Heat-bath dynamics of the paths of a 4-state Markov chain

A doubly infinite sequence of the letters a, b, c, d is a stationary Markov chain, whose transition matrix is [[3,1,1,0], [2,0,0,3], [1,2,1,1], [0,2,1,2]]/5. At rate 1 each site is redrawn given all the others. Bound the generator's gap Δ in equilibrium.

All bounds are rounded outwards (lower ones down, upper ones up). The percentage width comes from the printed bounds, as does the percentage after “at least”, which is rounded down.

Minus the generator is H = Σhᵢ, with projectors hᵢ = 1 − (conditional average over site i). In each context, with a dot for that site, the odds of a:b:c:d are
9:2:1:0 in a·a
3:0:2:0 in a·b
3:0:1:0 in a·c
0:3:1:0 in a·d
1:0:0:3 in b·b
2:0:0:3 in b·c
3:4:1:0 in c·a
1:0:2:2 in c·b
1:0:1:1 in c·c
0:6:1:2 in c·d
0:4:1:0 in d·a
0:0:1:2 in d·b d·c
0:6:1:4 in d·d
Elsewhere its value is forced.
The moves connect all fillings of 2 or more sites, so only constants are invariant.

Path coupling gives Δ ≥ κ if a one-site difference between two copies always heals faster, by κ, than it spreads. The same update rule extends to forbidden configurations, so the copies may pass through those. The difference heals at rate 1, and spreads at the total variation by which it shifts a neighbour's law. When the site beyond is a, b, c, d, that is:
difference | left | right | worst total
a/b | 19/60, 3/4, 27/40, 4/5 | 1/4, 3/4, 3/5, 1 | 9/5
a/c | 1/6, 3/5, 13/24, 4/5 | 3/8, 2/5, 5/12, 2/9 | 73/60
a/d | 3/4, 1, 7/18, 4/11 | 3/4, 2/3, 3/4, 4/11 | 7/4
b/c | 3/20, 3/20, 2/15, 0 | 5/8, 2/5, 1/3, 7/9 | 167/180
b/d | 3/4, 1/4, 2/3, 6/11 | 1, 1/3, 2/5, 7/11 | 7/4
c/d | 3/4, 2/5, 2/3, 6/11 | 3/8, 4/15, 1/3, 14/99 | 9/8
So κ = 1 − 9/5 = −4/5, which fails.

On 2 free sites (in parentheses) between fixed ones, the slowest blocks of H are
a(ab,ac,bd,cb,cc,cd)d: [[117,−45,0,−72,0,0], [−135,180,0,0,−45,0], [0,0,45,0,0,−45], [−108,0,0,168,−20,−40], [0,−135,0,−120,295,−40], [0,0,−135,−120,−20,275]]/180, characteristic polynomial x(x − 2)(320x⁴ − 1280x³ + 1684x² − 808x + 87), eigenvalues 0, 0.149, 0.886, 1.11, 1.85, …
b(aa,ac,dc,dd)c: [[15,−15,0,0], [−45,81,−36,0], [0,−24,64,−40], [0,0,−20,20]]/60, characteristic polynomial x(x − 1)(60x² − 120x + 17), eigenvalues 0, (30 − √645)/30, 1, (30 + √645)/30
d(ba,ca,cb,cc,db,dc)a: [[24,−24,0,0,0,0], [−96,171,−60,−15,0,0], [0,−45,140,−15,−80,0], [0,−45,−60,185,0,−80], [0,0,−40,0,64,−24], [0,0,0,−40,−96,136]]/120, characteristic polynomial x(x − 1)²(x − 2)(4x² − 8x + 1), eigenvalues 0, (2 − √3)/2, 1 (×2), (2 + √3)/2, 2

The transfer matrix on a, b, c, d is [[3,1,1,0], [2,0,0,3], [1,2,1,1], [0,2,1,2]]/5. From (x − 1)(125x³ − 25x² − 20x − 1) = 0 its top eigenvalue is 1, with left vector (25, 19, 12, 23) and right (1, 1, 1, 1). So P(aa) = 15/79, P(ab) = 5/79, P(ac) = 5/79, P(ba) = 38/395, P(bd) = 57/395, P(ca) = 12/395, P(cb) = 24/395, P(cc) = 12/395, P(cd) = 12/395, P(db) = 46/395, P(dc) = 23/395, P(dd) = 46/395.

Upper bounds. A test function Σₓe^(ikx)uₓ gives Δ ≤ f/S, its Dirichlet form over its variance, per site. Below, [w] is 1 where the string w occurs and 0 elsewhere. For u = [a] − [d] at k = 0, f sums probability × rate × |change|² over one direction of each move that contributes: a(b→a)a 2/79 × 3/4 × 1; a(c→a)a 1/79 × 3/4 × 1; a(c→a)b 2/79 × 3/5 × 1; a(c→a)c 1/79 × 3/4 × 1; b(d→a)b 114/1975 × 1/4 × 4; b(d→a)c 57/1975 × 2/5 × 4; c(b→a)a 48/1975 × 3/8 × 1; c(c→a)a 12/1975 × 3/8 × 1; c(c→a)b 24/1975 × 1/5 × 1; c(c→a)c 12/1975 × 1/3 × 1; c(d→a)b 24/1975 × 1/5 × 4; c(d→a)c 12/1975 × 1/3 × 4; c(d→b)d 24/1975 × 2/3 × 1; c(d→c)b 24/1975 × 2/5 × 1; c(d→c)c 12/1975 × 1/3 × 1; c(d→c)d 24/1975 × 1/9 × 1; d(d→b)d 92/1975 × 6/11 × 1; d(d→c)b 92/1975 × 1/3 × 1; d(d→c)c 46/1975 × 1/3 × 1; d(d→c)d 92/1975 × 1/11 × 1. S is the Fourier sum of the covariances at all distances, and both come from unrounded values. The best few distinct bounds from each length of string, with k the best multiple of π/2 or π/3 for each u:
u | mean | covariance at distance 0, 1, … | k | S | f | Δ ≤
[a] | 25/79 | 1350/6241, 560/6241, 323/6241 | 0 | 0.613 | 982/9875 | 0.163
[d] | 23/79 | 1288/6241, 989/31205, 0.0433 | 0 | 0.429 | 0.0997 | 0.233
[a] − [d] | 2/79 | 3788/6241, 0.306, 0.170 | 0 | 1.94 | 0.260 | 0.135
[b] − [d] | −4/79 | 3302/6241, −0.147, 0.0749 | π | 1.00 | 0.263 | 0.263
[aa] | 15/79 | 960/6241, 486/6241, 0.0323 | 0 | 0.452 | 3/20 | 0.332
[bd] | 57/395 | 0.123, −0.0208, 0.0138 | π | 0.197 | 0.0794 | 0.404
Optimizing u on 2, 3, 4, 5 sites (8, 24, 72, 216 parameters, 0.2 s) gives Δ ≤ 0.126, 0.1067, 0.1053, 0.1051 at k = 0.

Lower bounds. Let εₘ be the least nonzero level of m consecutive terms with the worst fixed boundary. Terms more than 1 apart commute, so their products are ≥ 0, and ‖h‖ ≤ 1. Squaring the block and adding its translates, as Knabe did, then gives Δ ≥ (mεₘ − 1)/(m − 1), which no length below makes positive. More flexibly, a semidefinite program makes Σᵢⱼhᵢhⱼ/(m − |i − j|) − γΣhᵢ/m + Y⊗1 − 1⊗Y ≥ 0 on the block, where Y acts on the excited states of m − 1 terms, within each class of strings that they connect. Over all translates Y cancels and only distant products are missing, so H² ≥ γH and Δ ≥ γ.
m | largest matrix | εₘ ≥ | that boundary | unknowns in Y | γ | seconds
2 | 9 | 0.1339 | d…a | 26 | fails (≈ −0.31) | 0.04
3 | 27 | 0.1477 | b…a | 332 | 0.0472 | 0.2
4 | 81 | 0.1393 | b…c | 3302 | 0.0994 | 10
5 | 243 | 0.1354 | b…c | – | not run | 0.2

What mattered at m = 3. Each version of that inequality is limited by a worst block state (uncertified), whose products at distance 0, 1, … add up to about the best γ, in units of its energy. With Y = 0 it has 29, 53, 18% of its energy on successive terms, whereas Y forces equal shares.
version | % of its energy in the leading contexts | products by distance | γ
Y = 0 | b·c: 24, d·b: 19, c·a: 15, a·a: 12, the rest: 30 | 1.000, −1.288, 0.059 | none
no products beyond distance 1 | a·a: 28, b·c: 17, b·b: 16, a·c: 13, the rest: 26 | 1.000, −1.263 | none
full | a·a: 20, b·c: 20, b·b: 15, a·c: 8, the rest: 37 | 1.0000, −1.0170, 0.0642 | 0.0472

So 0.0994 ≤ Δ ≤ 0.1051, a width of 5.4% of the upper bound. The level ε₅ exceeds Δ by at least 28%.